Five particles with springs and a Gaussian core in two dimensions: the lowest level of each permutation symmetry

Five particles of equal mass move in the two-dimensional continuum at zero total momentum, with H = Σpᵢ²/2m + Σv(rᵢⱼ) over 10 pairs and v(r) = r² + 8 exp(−(r/0.5)²). Units are ħ = m = 1. Functions of their positions are sorted by Young diagrams, from the symmetric [5] to the antisymmetric [1,1,1,1,1]. Bound the bottom E of the spectrum for each diagram. Which orderings follow?

Bounds are rounded outwards (lower ones down, upper ones up). Gaps come from the printed numbers.

Pairs. At zero total momentum H is the sum over pairs of ap² + v with a = 2/5 (Hall–Post), so an even pair is above that operator's lowest even level, and an odd pair above its lowest odd one. These are at least 2.475 and 2.968. On average, even pairs outnumber odd ones by the diagram's content, Σ(column − row).
Stars. H is also half the sum, over each choice of a central particle, of the others moving independently around it in ap² + v with a = 1/4 (Lévy-Leblond). They must fill its levels as if each column of the diagram were one kind of fermion. Let Fₙ be the sum of the lowest n states; labels such as 1p count the levels within a partial wave. A column of length n then contributes [(5 − n)Fₙ + nFₙ₋₁]/2. The lowest states are at or above 2.236 (1s), 2.538 (1p ×2) and 3.217 (1d ×2).
diagram | content | even, odd pairs | pairs: E ≥
[5] | 10 | 10, 0 | 24.75
[4,1] | 5 | 7.5, 2.5 | 25.98
[3,2] | 2 | 6, 4 | 26.72
[3,1,1] | 0 | 5, 5 | 27.21
[2,2,1] | −2 | 4, 6 | 27.70
[2,1,1,1] | −5 | 2.5, 7.5 | 28.44
[1,1,1,1,1] | −10 | 0, 10 | 29.68
Stars beat pairs for none of these; for [1,1,1,1,1] they give 2.5 F₄ ≥ 26.32.

Upper bounds come from one determinant for each column, a product that has exactly that symmetry because the columns fill nested sets of oscillator orbitals, the lowest being exp(−r²/2s), filled in the order x, y, xx, xy, …. With Q quanta, their internal kinetic energy is (Q + 4)/2s, and their potential energy is a sum of Talmi integrals Iₖ, the means of v in the densities r²ᵏ exp(−r²/2s). As v is convex in r², any tangent α + λr² lies below it, and that solvable problem bounds E from the same side (envelope theory). The gap to the best lower bound is relative to the trial state's kinetic energy.
diagram | Q | ⟨V⟩ | s | E ≤ | envelope: E ≥ | gap
[5] | 0 | 10I₀ | 0.675 | 28.97 | 15.46 | 142%
[4,1] | 1 | (15/2)I₀ + (5/2)I₁ | 0.571 | 30.08 | 17.64 | 94%
[3,2] | 2 | (23/4)I₀ + (7/2)I₁ + (3/4)I₂ | 0.505 | 31.37 | 20.12 | 78%
[3,1,1] | 2 | 5I₀ + 5I₁ | 0.499 | 30.60 | 20.12 | 56%
[2,2,1] | 3 | (7/2)I₀ + (11/2)I₁ + I₂ | 0.453 | 31.78 | 22.83 | 53%
[2,1,1,1] | 4 | (19/8)I₀ + (15/2)I₁ − (17/8)I₂ + (9/4)I₃ | 0.428 | 33.68 | 25.71 | 56%
[1,1,1,1,1] | 6 | (79/8)I₁ − (19/4)I₂ + (39/8)I₃ | 0.386 | 36.57 | 31.75 | 37%

What follows. The bounds order 4 of the 21 pairs of diagrams: [5], [4,1], [3,2] and [3,1,1] are below [1,1,1,1,1].